Bounds on the spin states of a linear bridge between formally t₂g¹ and t₂g⁴ ions

The cluster has eight orbitals and nine electrons, with model parameters in eV:
- ion A: orbitals xz, yz and xy at ε = 1.5; U = 3, J = 0.5
- ligand L: orbitals x and y at ε = 0; no interaction
- ion B: orbitals xz, yz and xy at ε = −6; U = 3, J = 0.5
Each atom has Σ εᵢnᵢ + U Σ nᵢ↑nᵢ↓, plus Kanamori's (U − 5J/2)nᵢnⱼ − 2J Sᵢ·Sⱼ + J(c†ᵢ↑c†ᵢ↓cⱼ↓cⱼ↑ + h.c.) for each pair of its orbitals. The hopping −t Σσ (c†ᵢσ cⱼσ + h.c.) has t = 0.6 for A(xz)–L(x), A(yz)–L(y), B(xz)–L(x) and B(yz)–L(y).

E(S) is this finite model's lowest energy with total spin S, measured from −11 eV, the rounded minimum without hopping. Which spin is lowest, and how much of the Hilbert space does a proof need?

Bounds are rounded outwards (lower ones down, upper ones up, after a tiny safety margin that can shift even round values). Unless stated otherwise, differences and percentages come from the printed numbers.

Write n(s) for an atom with n electrons and spin s. The atomic multiplets used below are
- A: 1(1/2) at 1.5; 2(1) at 4.5; 2(0) at 5.5; 3(3/2) at 9
- L: 0 for any filling
- B: 3(1/2) at −12; 4(1) at −12.5; 4(0) at −11.5; 5(1/2) at −10; 6(0) at −6

Sort the states of spin S into classes by the multiplet on each atom. If a state's parts have lengths xₖ, then ⟨H⟩ ≥ Σ fₖxₖ² − 2Σ τₖₗxₖxₗ, where fₖ is class k's atomic energy and τₖₗ, for l < k, is the norm of the hopping between two classes. So this comparison matrix's lowest eigenvalue bounds E(S) from below. H also conserves the parity of the electron count in each of {A(xz), L(x), B(xz)}, {A(yz), L(y), B(yz)}, A(xy) and B(xy), so each parity sector can have its own matrix, and E(S) is at least the least of their bounds. Numerically a lowest state lies in (odd, odd, odd, even) for S = 1/2 and 3/2. There the matrix has 84 classes for S = 1/2 and 62 classes for S = 3/2, of which the table lists the main ones.

class | A L B | f | τ to earlier rows, S = 1/2 | τ to earlier rows, S = 3/2 | x² at the bound, S = 3/2 | true weight
1 | 1(1/2) 4(0) 4(1) | 0 | – | – | 0.778 | 0.806
2 | 1(1/2) 4(0) 4(0) | 1 | – | no such state | – | –
3 | 1(1/2) 3(1/2) 5(1/2) | 2.5 | 0.849 to 1, 0.849 to 2 | 0.849 to 1 | 0.077 | 0.077
4 | 2(1) 3(1/2) 4(1) | 3 | 1.04 to 1 | 1.04 to 1 | 0.103 | 0.087
5 | 2(1) 4(0) 3(1/2) | 3.5 | 0.520 to 4 | 0.520 to 4 | 0.002 | 0.0009
6 | 2(0) 3(1/2) 4(1) | 4 | 0.600 to 1 | 0.600 to 1 | 0.016 | 0.016
7 | 2(1) 3(1/2) 4(0) | 4 | 1.04 to 2, 0.671 to 5 | 0.671 to 5 | 0.001 | 0.0002
8 | 2(0) 3(1/2) 4(0) | 5 | 0.600 to 2 | no such state | – | –
9 | 2(1) 2(0) 5(1/2) | 5.5 | 0.735 to 3, 0.900 to 4, 0.600 to 7 | 0.735 to 3, 0.900 to 4, 0.600 to 7 | 0.008 | 0.005
10 | 2(1) 2(1) 5(1/2) | 5.5 | 0.735 to 3, 0.600 to 4, 0.794 to 7 | 0.600 to 3, 0.600 to 4, 0.794 to 7 | 0.005 | 0.003
11 | 1(1/2) 2(0) 6(0) | 6.5 | 0.849 to 3 | no such state | – | –
12 | 1(1/2) 2(1) 6(0) | 6.5 | 0.849 to 3 | 0.849 to 3 | 0.001 | 0.001
13 | 2(0) 2(0) 5(1/2) | 6.5 | 0.735 to 3, 0.900 to 6, 0.600 to 8 | no such state | – | –
14 | 3(3/2) 2(1) 4(1) | 7.5 | 0.980 to 4 | 0.980 to 4 | 0.002 | 0.001
the rest | … | … | … | … | 0.007 | 0.003

With their entries unrounded, the whole matrices' lowest eigenvalues are at least −0.8356 and −0.7316. Next, keep all states below a cut in f. Alone they give an upper bound. Keeping their coupling to the rest, whose own block is replaced by floors from its comparison matrix, gives a lower bound. For S = 3/2 the cuts keep 9, 30, 213, 474 and 758 of 1344 states. The last row is a verified diagonalization, and the others took 59 s in all.

method | E(1/2) | E(3/2)
classes by charge alone | ≥ −0.9258 | ≥ −0.8052
classes by multiplet | ≥ −1.1470 | ≥ −0.8710
classes by multiplet and parity | ≥ −0.9476 | ≥ −0.7316
cut at 1 eV | [−0.948, 0.001] | [−0.732, 0.001]
cut at 3 eV | [−0.907, −0.291] | [−0.732, −0.260]
cut at 6 eV | [−0.6990, −0.6352] | [−0.7030, −0.6483]
cut at 10 eV | [−0.6818, −0.6746] | [−0.6878, −0.6813]
cut at 16 eV | [−0.6803, −0.6798] | [−0.6870, −0.6865]
all states | [−0.68024, −0.68023] | [−0.68694, −0.68693]

For S = 3/2 the multiplet bound in the sector shown misses the last row's upper end by 0.04467 eV, or 6.5% of |E(3/2)|, which measures the gain from hopping. Making the true state's couplings between classes all negative accounts for <0.1% of the unrounded slack; that part is interference around loops of classes. Finer classes needn't help: for S = 1/2 and 3/2, splitting the charge classes by multiplet lowers the bound. The ground state is a quartet, as the same diagonalization puts the spins not shown at or above 1.290 eV, and the doublet is 6.69 to 6.71 meV higher. Given its upper bound, the rows down to the cut at 10 eV already exclude the other spin shown. Comparing the bounds by multiplet and parity with each other would wrongly favour S = 1/2.

With every hopping scaled, the bound by multiplet and parity and a Lanczos vector give these brackets.

factor | E(1/2) | E(3/2) | width/|E(3/2)|
0.25 | [−0.04657, −0.04584] | [−0.04608, −0.04588] | 0.44%
0.5 | [−0.192, −0.180] | [−0.1839, −0.1808] | 1.7%
1.5 | [−2.329, −1.420] | [−1.728, −1.445] | 20%
2 | [−4.008, −2.352] | [−3.173, −2.393] | 33%